3-state Potts model on the stacked kagome lattice, with J₁, J₁′, J₂ and J₃

The infinite stacked kagome lattice consists of the integer points (x, y, z) with x and y not both even, with metric R² = x² + xy + y² + z². Each site has one of 3 colours s, and H = Σ J δ(sᵢ, sⱼ), counting each pair once, with couplings labelled by symmetry class.

class | R² | example | pairs per site
1 | 1 | (1,0,0) to (0,1,0), Δz = 0 | 2
1′ | 1 | (1,0,0) to (1,0,1), Δz = ±1 | 1
2 | 2 | (0,1,0) to (1,0,1) | 4
3 | 3 | (−1,0,0) to (0,1,0) | 2

Bound the ground-state energy per site, E₀, for (J₁, J₁′, J₂, J₃) = (3, −3, −1, −1) and (−10, 5, −2, 3).

With spatial averages P = ⟨δ(sᵢ, sⱼ)⟩, the energy per site is E = 2J₁P₁ + J₁′P₁′ + 4J₂P₂ + 2J₃P₃. An inequality that holds in every state of a small cluster can be averaged over all the cluster's symmetry images. That makes it a linear constraint on these moments in any configuration, periodic or not. Below, a, b, c, … are the values on a cluster's sites, in order, and brackets give the classes of their pairs. Each step adds a constraint that the last optimum violates, and minimizes E again. The steps were picked from a wider search, with the final certificate known.

For (3, −3, −1, −1), E = 6P₁ − 3P₁′ − 4P₂ − 2P₃. Term by term, E ≥ −9 at the moments (P₁, P₁′, P₂, P₃) = (0, 1, 1, 1).
On the right triangle a (1,0,0), b (0,1,0), c (1,0,1) [ab in class 1; ac in 1′; bc in 2], weights 1, 1, −1 give ⟨Σ N²⟩ = 3 + 2P₁ − 2P₁′ − 2P₂ ≥ 1, or L₁ = 1 + P₁ − P₁′ − P₂ ≥ 0. Here N is the total weight of the sites of one colour, and 3 integers with a given sum have the least Σ N² when as equal as possible. It was −1 at the last optimum; now linear programming gives E ≥ −6 at (0, 0, 1, 1).
On the triangle a (1,0,0), b (0,1,0), c (1,1,1) [ab in 1; ac, bc in 2], weights 1, 1, −1 give ⟨Σ N²⟩ = 3 + 2P₁ − 4P₂ ≥ 1, or L₂ = 1 + P₁ − 2P₂ ≥ 0. It was −1; now E ≥ −11/2 at (0, 1/2, 1/2, 1).
On the tetrahedron a (1,0,0), b (0,1,0), c (1,1,0), d (1,0,1) [ab, ac, bc in 1; ad in 1′; bd, cd in 2], weights 1, 1, 1, −1 give ⟨Σ N²⟩ = 4 + 6P₁ − 2P₁′ − 4P₂ ≥ 1+1, or L₃ = 1 + 3P₁ − P₁′ − 2P₂ ≥ 0. It was −1/2; now E ≥ −5 at (0, 1, 0, 1).
The certificate is E + 5 = 2L₁ + L₃ + P₁ + 2(1 − P₃), in which no term is negative. From above, a search of periodic cells suggests colour 1 where x − y ≡ 0 mod 3; colour 2 for 2; otherwise colour 3 (9-site cell). Per cell 0 of 18, 9 of 9, 0 of 36 and 18 of 18 pairs are alike, which matches the optimum, so E₀ = −5.
Relative to the ordering energy (a uniformly random configuration’s energy minus this one’s), −1 + 5 = 4, the gap went 100%, 25%, 13%, 0, and dropping one constraint reopens it to 13% (L₃). Dropping just L₁ costs nothing. For general couplings the multipliers are 4J₂ − 2J₁′ on L₁, J₁′ − 4J₂ on L₃, 2J₁ − J₁′ + 8J₂ on P₁ and −2J₃ on (1 − P₃). Varying J₃ alone, the proof holds for J₃ ≤ 0. Above 0 the structure is beaten by colour 1 at (1,0,0); colour 2 at (1,1,0); otherwise colour 3, with periods (0,0,1), (2,0,0), (0,2,0) (3-site cell), with moments (0, 1, 0, 0).

For (−10, 5, −2, 3), E = −20P₁ + 5P₁′ − 8P₂ + 6P₃. With L₁ to L₃, E ≥ −28 at (1, 0, 1, 0).
On (1,0,0), (−1,1,0), (0,1,0) [ac, bc in 1; ab in 3], weights 1, 1, −1 give ⟨Σ N²⟩ = 3 − 4P₁ + 2P₃ ≥ 1, or L₄ = 1 − 2P₁ + P₃ ≥ 0. It was −1; now E ≥ −22 at (1, 0, 1, 1).
On the sites of L₁, weights 1, −1, 1 give ⟨Σ N²⟩ = 3 − 2P₁ + 2P₁′ − 2P₂ ≥ 1, or L₅ = 1 − P₁ + P₁′ − P₂ ≥ 0. It was −1; now E ≥ −17 at (1, 1, 1, 1).
The certificate is E + 17 = 6L₄ + 5L₅ + 3(1 − P₁) + 3(1 − P₂). Take colour 1 everywhere. Per cell 6 of 6, 3 of 3, 12 of 12 and 6 of 6 pairs are alike, which matches the optimum, so E₀ = −17.
Relative to the ordering energy, −17/3 + 17 = 34/3, the gap went 97%, 44%, 0, and dropping one constraint reopens it to 53% (L₄) or 44% (L₅). As P₃ = 1 + L₄ − 2(1 − P₁), and P₃ ≤ 1 always, any configuration within ε of E₀ has 1 − (2/3)ε ≤ P₃ ≤ 1.

The searches whose results were kept took under 0.01 s, with candidate clusters and inequalities already listed.